17 electrons in a three-dimensional parabolic dot

N = 17 electrons have H = Σ½(pᵢ² + rᵢ²) + ΣV(rᵢⱼ) on ℝ³, in oscillator units, with V = 0.5/r for each of 136 pair distances r. This is Hooke's atom with ω = 4 in atomic units. E is the ground-state energy.

Bounds are rounded outwards (lower ones down, upper ones up). Gaps come from the printed numbers.

Filling shells gives 2 × 1.5 + 6 × 2.5 + 9 × 3.5 = 49.5 for V = 0, of which 48 is internal. Keeping fractions x of the internal kinetic energy and y of the trap leaves 48√(xy).

Tangent: convexity in r² gives 1/r ≥ 3/(2 × 2.8) − r²/(2 × 2.8³). Over 136 pairs that uses 17 × 0.5/2.8³ = 0.38721 of the trap, so E ≥ 1.5 + 48√0.61279 + 102/2.8, at least 75.50.

Pairs: give them 0.1 of the kinetic energy and 0.47 of the trap, as 0.2p²/17 + 0.47r²/34 + 0.5/r each. Its levels are certified to be at least 0.3081 if even and 0.3116 if odd, and the Young diagram [2⁸,1] allows the most even pairs, (136 − 56)/2 = 40. So E ≥ 1.5 + 48√(0.9 × 0.53) + 40 × 0.3081 + 96 × 0.3116 ≥ 76.88. Giving them everything, as Hall and Post do, yields 71.37.

Onsager: centre a countercharge 17 on the centre of mass, ρ = 0, filling a ball of radius 2.7. Its potential is at least 25.5(1 − ρ²/21.87)/2.7, and its self-energy is 173.4/2.7. Spreading each electron in a ball of radius 2.7/∛17 costs at most 0.9∛17/2.7. As field energy is positive, ΣV + 0.43184 × ½Σρᵢ² ≥ 0.5 × (96.333 − 14.571) up to rounding, so E ≥ 1.5 + 48√0.56816 + 40.881, at least 78.56.

From above, average the C(12, 9) determinants of least quanta at internal frequency Ω. By relative quanta q, with 1/r in units of √(Ω/2π):
q | pairs | ⟨1/r⟩ | product
0 | 1579/88 | 2 | 35.886
1 | 5931/88 | 4/3 | 89.864
2 | 1623/88 | 7/6 | 21.517
3 | 2565/88 | 1 | 29.148
4 | 135/44 | 11/12 | 2.813
The sum is 179.228, so the energy is 1.5 + 24(Ω + 1/Ω) + 35.751√Ω, and Ω = 0.73 gives E ≤ 82.45.

Relative to the shift 82.45 − 49.5, the gaps are 21% for the tangent, 17% for pairs and 12% for Onsager, so 78.56 ≤ E ≤ 82.45.

For other N:
N | free | tangent point | tangent bound | radius | Onsager | Ω | upper
8 | 18 | 2.35 | 24.15 | 2.35 | 24.41 | 0.8 | 25.82
16 | 46 | 2.75 | 69.13 | 2.7 | 71.73 | 0.74 | 75.33
18 | 53 | 2.8 | 82.04 | 2.75 | 85.58 | 0.72 | 89.76
34 | 123 | 3.25 | 217.28 | 3.15 | 232.96 | 0.65 | 242.37